Lowest level of a polyomino of 19 squares with hard, attractive and free walls

· A · · · ·
B C D E · ·
F G H I J K
L M N O P ·
Q R S · · ·

In the union of these 19 unit squares, a particle has the energy ∫|∇ψ|² + ∮αψ², so that ∂ψ/∂n + αψ = 0 on the boundary. Here α = 0 (free, or Neumann) along the left of A; α = −2 along the left of BFLQ, the right of P and the right of K; and α = ∞ (hard, ψ = 0) on every other wall. Bound the lowest eigenvalue λ, in the continuum, and decide its sign. Also bound s = ∫ψ² over the walls with α = −2, for the normalized ground state.

Bounds are rounded outwards (lower ones down, upper ones up). Gaps and the bounds on s come from the printed numbers.

Along a straight run of squares, the energy per unit probability is at least the lowest level of an interval with the same length and end coefficients.

direction | runs | length | α at the ends | level ≥
along x | A | 1 | 0, ∞ | 2.4674
along x | BCDE | 4 | −2, ∞ | −4.0000
along x | FGHIJK | 6 | −2, −2 | −4.0001
along x | LMNOP | 5 | −2, −2 | −4.0008
along x | QRS | 3 | −2, ∞ | −4.0000
along y | ACGMR | 5 | ∞, ∞ | 0.3947
along y | BFLQ, DHNS | 4 | ∞, ∞ | 0.6168
along y | EIO | 3 | ∞, ∞ | 1.0966
along y | JP | 2 | ∞, ∞ | 2.4674
along y | K | 1 | ∞, ∞ | 9.8696

No square's two runs are cheaper than M's, so slicing gives λ ≥ −3.6061.

From above, try a piecewise bilinear ψ with these corner values:

 ·  0  0  ·  ·  ·  ·
 0  0  0  0  0  ·  ·
11  1  0  0  0  0  0
15  2  0  0  0  0  0
11  1  0  0  0  0  ·
 0  0  0  0  ·  ·  ·

Summed over A to S, ∫|∇ψ|² = (0 + 466 + 4 + 0 + 0 + 840 + 16 + 0 + 0 + 0 + 0 + 840 + 16 + 0 + 0 + 0 + 466 + 4 + 0)/6 = 442 and ∫ψ² = (0 + 532 + 4 + 0 + 0 + 2310 + 28 + 0 + 0 + 0 + 0 + 2310 + 28 + 0 + 0 + 0 + 532 + 4 + 0)/36 = 479/3. The integral of ψ² is 1264/3 where α = −2. So λ ≤ −1202/479 ≤ −2.509.

Hersch's method gives each shared edge its own number p, and adds p∫ψ² over that edge to the energy on one side and −p∫ψ² on the other, which changes nothing in total. Each square then separates into intervals with these Robin coefficients at their ends (α at walls), and λ is at least the lowest square's level. The table gives each interval's two coefficients and its ground state, with rounded constants and coordinates measured within the square, and adds up the exact levels, each rounded down.

square | x ends: ground state | y ends: ground state | level ≥
A | (0, ∞): cos(πx/2) | (−2.457, ∞): sinh(2.42(1−y)) | 2.4674 − 5.8483 = −3.3809
B | (−2, 1.798): cosh(2.00(1−x) + 1.5) | (−0.78, ∞): sin(0.795(1−y)) | −4.0158 + 0.6316 = −3.3842
C | (−1.798, 2.147): sinh(1.79(1−x) + 1.2) | (−0.793, 2.457): sinh(0.429(1−y) + 0.18) | −3.2001 − 0.1838 = −3.3839
D | (−2.147, 2.039): cosh(2.15(1−x) + 1.8) | (−0.55, ∞): sin(1.11(1−y)) | −4.6162 + 1.2347 = −3.3815
E | (−2.039, ∞): sinh(1.96(1−x)) | (−0.843, ∞): sin(0.676(1−y)) | −3.8401 + 0.4564 = −3.3837
F | (−2, 2.002): sinh(2.00(1−x) + 3.8) | (0.001, 0.78): cos(0.784y − 0.0013) | −3.9999 + 0.6147 = −3.3852
G | (−2.002, 1.961): cosh(2.00(1−x) + 2.3) | (0.004, 0.793): cos(0.791y − 0.0051) | −4.0111 + 0.6263 = −3.3848
H | (−1.961, 2.01): sinh(1.96(1−x) + 2.2) | (−0.003, 0.55): cos(0.677y + 0.0044) | −3.8417 + 0.4589 = −3.3828
I | (−2.01, 2.418): sinh(2.00(1−x) + 1.2) | (−0.018, 0.843): cos(0.793y + 0.023) | −4.0126 + 0.6291 = −3.3835
J | (−2.418, 3.623): sinh(2.41(1−x) + 0.80) | (−0.021, ∞): sin(1.56(1−y)) | −5.8090 + 2.4252 = −3.3838
K | (−3.623, −2): cosh(3.64(1−x) − 0.62) | (∞, ∞): sin(πy) | −13.2512 + 9.8696 = −3.3816
L | (−2, 1.999): cosh(2.00(1−x) + 4.1) | (0.786, −0.001): cos(0.785y − 0.79) | −4.0001 + 0.6159 = −3.3842
M | (−1.999, 2.019): sinh(2.00(1−x) + 2.6) | (0.786, −0.004): cos(0.783y − 0.79) | −3.9946 + 0.6123 = −3.3823
N | (−2.019, 2.423): sinh(2.01(1−x) + 1.2) | (0.863, 0.003): cos(0.817y − 0.81) | −4.0495 + 0.6669 = −3.3826
O | (−2.423, 2.065): cosh(2.43(1−x) + 1.3) | (∞, 0.018): sin(1.58y) | −5.8857 + 2.5032 = −3.3825
P | (−2.065, −2): cosh(2.43(1−x) − 1.2) | (∞, 0.021): sin(1.58y) | −5.8926 + 2.5092 = −3.3834
Q | (−2, 2): exp(−2x) | (∞, −0.786): sin(0.784y) | −4.0000 + 0.6151 = −3.3849
R | (−2, 2.026): sinh(2.00(1−x) + 2.5) | (∞, −0.786): sin(0.784y) | −3.9981 + 0.6151 = −3.3830
S | (−2.026, ∞): sinh(1.94(1−x)) | (∞, −0.863): sin(0.632y) | −3.7822 + 0.3999 = −3.3823

Hence λ ≥ −3.3852, set by F. Subdividing tightens this. Each row below uses the optimal p on its grid for the lower bound, and Rayleigh–Ritz with piecewise biquadratic functions for the upper one. The best trial state's kinetic energy is 4.61. Graded parts grow as 1:3:5:… from both ends.

parts per side | numbers p | functions | lower | upper | gap/kinetic energy | time
1 | 27 | 65 | −3.3846 | −3.3223 | 1.4% | 8 ms
2 equal | 130 | 285 | −3.3844 | −3.3786 | 0.13% | 20 ms
4 graded | 564 | 1181 | −3.3841 | −3.3828 | 0.028% | 60 ms
8 graded | 2344 | 4797 | −3.38395 | −3.38376 | 0.0041% | 0.3 s
16 graded | 9552 | 19325 | −3.383896 | −3.383847 | 0.0011% | 1.3 s

The attraction pulls λ below zero, which the bilinear trial state is the first to prove.

If α = −2 is changed to β, the old ground state shows that the new level is at most −3.383847 + (β + 2)s.

β | lower | upper | hence
−3 | −8.3833 | −8.3831 | s ≤ 5.00
−2.2 | −4.2237 | −4.2235 | s ≤ 4.20
−1.8 | −2.6244 | −2.6242 | s ≥ 3.79
−1 | −0.38705 | −0.38655 | s ≥ 2.99

The best biquadratic trial state has s = 4.00, with 100.0% along the left of BFLQ, <0.1% along the right of P and <0.1% along the right of K.